A waveguide of width 5 with one bulge

x | 0 | 2 | 4 | 10 | 13 | 19
ceiling | 5 | 7 | 10 | 8 | 8 | 5
floor | 0 | 0 | 0 | 0 | 0 | 0

Two hard walls run straight between these heights, and level beyond them. Bound the eigenvalues λₙ of −∇² below the continuum.

Bounds are rounded outwards (lower ones down, upper ones up), and all levels with the potential V are rounded down. Gaps and percentages come from the printed numbers.

The continuum's edge is π²/25 = 0.3947842. A cross-section of width w costs at least V = π²/w², so the lowest level of −f″ + Vf is a lower bound. Trial states f(x) times the local transverse ground state instead see W = V + (π²(a² + ab + b²)/3 + (a − b)²/4)/w², where a and b are the floor's and ceiling's slopes. So every level of −f″ + Wf is an upper bound (Born–Huang).

x | w | a, b | Ww²
0 to 2 | 5 to 7 | 0, 1 | 4π²/3 + 1/4 = 13.41
2 to 4 | 7 to 10 | 0, 3/2 | 7π²/4 + 9/16 = 17.83
4 to 10 | 10 to 8 | 0, −1/3 | 28π²/27 + 1/36 = 10.26
10 to 13 | 8 | 0, 0 | π² = 9.870
13 to 19 | 8 to 5 | 0, −1/2 | 13π²/12 + 1/16 = 10.75

At the energy edge − κ², the solution that decays on the left starts with f′/f = κ. By Sturm, a level lies lower exactly if f has a node or ends with f′/f < −κ. In unit steps, integrate with each step's least V at κ = 0.49, and with its largest W at κ = 0.45. The integration carries unrounded values.

to x | w there | least V | f′/f | largest W | f′/f
1 | 6 | 0.274 | 0.411 | 0.536 | 0.541
2 | 7 | 0.201 | 0.325 | 0.372 | 0.471
3 | 17/2 | 0.137 | 0.231 | 0.364 | 0.438
4 | 10 | 0.099 | 0.141 | 0.247 | 0.344
5 | 29/3 | 0.099 | 0.073 | 0.110 | 0.191
6 | 28/3 | 0.106 | 0.022 | 0.118 | 0.096
7 | 9 | 0.113 | −0.020 | 0.127 | 0.026
8 | 26/3 | 0.122 | −0.054 | 0.137 | −0.029
9 | 25/3 | 0.131 | −0.082 | 0.148 | −0.077
10 | 8 | 0.142 | −0.103 | 0.160 | −0.118
11 | 8 | 0.154 | −0.115 | 0.154 | −0.178
12 | 8 | 0.154 | −0.131 | 0.154 | −0.265
13 | 8 | 0.154 | −0.151 | 0.154 | −0.415
14 | 15/2 | 0.154 | −0.178 | 0.191 | −0.710
15 | 7 | 0.175 | −0.191 | 0.219 | −2.308
16 | 13/2 | 0.201 | −0.179 | 0.255 | node
17 | 6 | 0.234 | −0.124 | 0.299 | –
18 | 11/2 | 0.274 | −0.010 | 0.356 | –
19 | 5 | 0.326 | 0.154 | 0.430 | –

The first ends above −0.49 with no node, so no level is below 0.1546. The second has a node, so λ₁ ≤ 0.1923. These and finer steps give these levels, where with V only the first is a bound:

step | levels with V | with W
1 | 0.1561, 0.2390, 0.3416 | 0.1850, 0.2909
1/4 | 0.1611, 0.2470, 0.3529 | 0.1792, 0.2792, 0.39005
1/32 | 0.1627, 0.2496, 0.3563 | 0.1776, 0.2761, 0.38682

Cutting off a lead 1.5 widths down with a Robin wall of coefficient κ leaves a tail that costs at least its threshold minus κ². So λₙ is at least the smaller of that and the cut region's n-th level, which finite elements bound by Lehmann–Goerisch. The same functions, with tails that decay at the rate κ, give upper bounds. Binding is the edge minus the upper bound.

n | κ | lower | upper | binding/edge | gap/binding
1 | 0.4715 | 0.172424 | 0.172425 | 56.3% | 0.00045%
2 | 0.358 | 0.266542 | 0.266543 | 32.5% | 0.00078%
3 | 0.1461 | 0.373425 | 0.373427 | 5.41% | 0.0094%

Neumann cuts at x = 0 and 19 leave level 4 at or above 0.4554, so exactly three levels lie below the edge. Of the binding energies of the first three, in steps of 1/32, V gives 104%, 113% and 180%, and W gives 98%, 93% and 37%.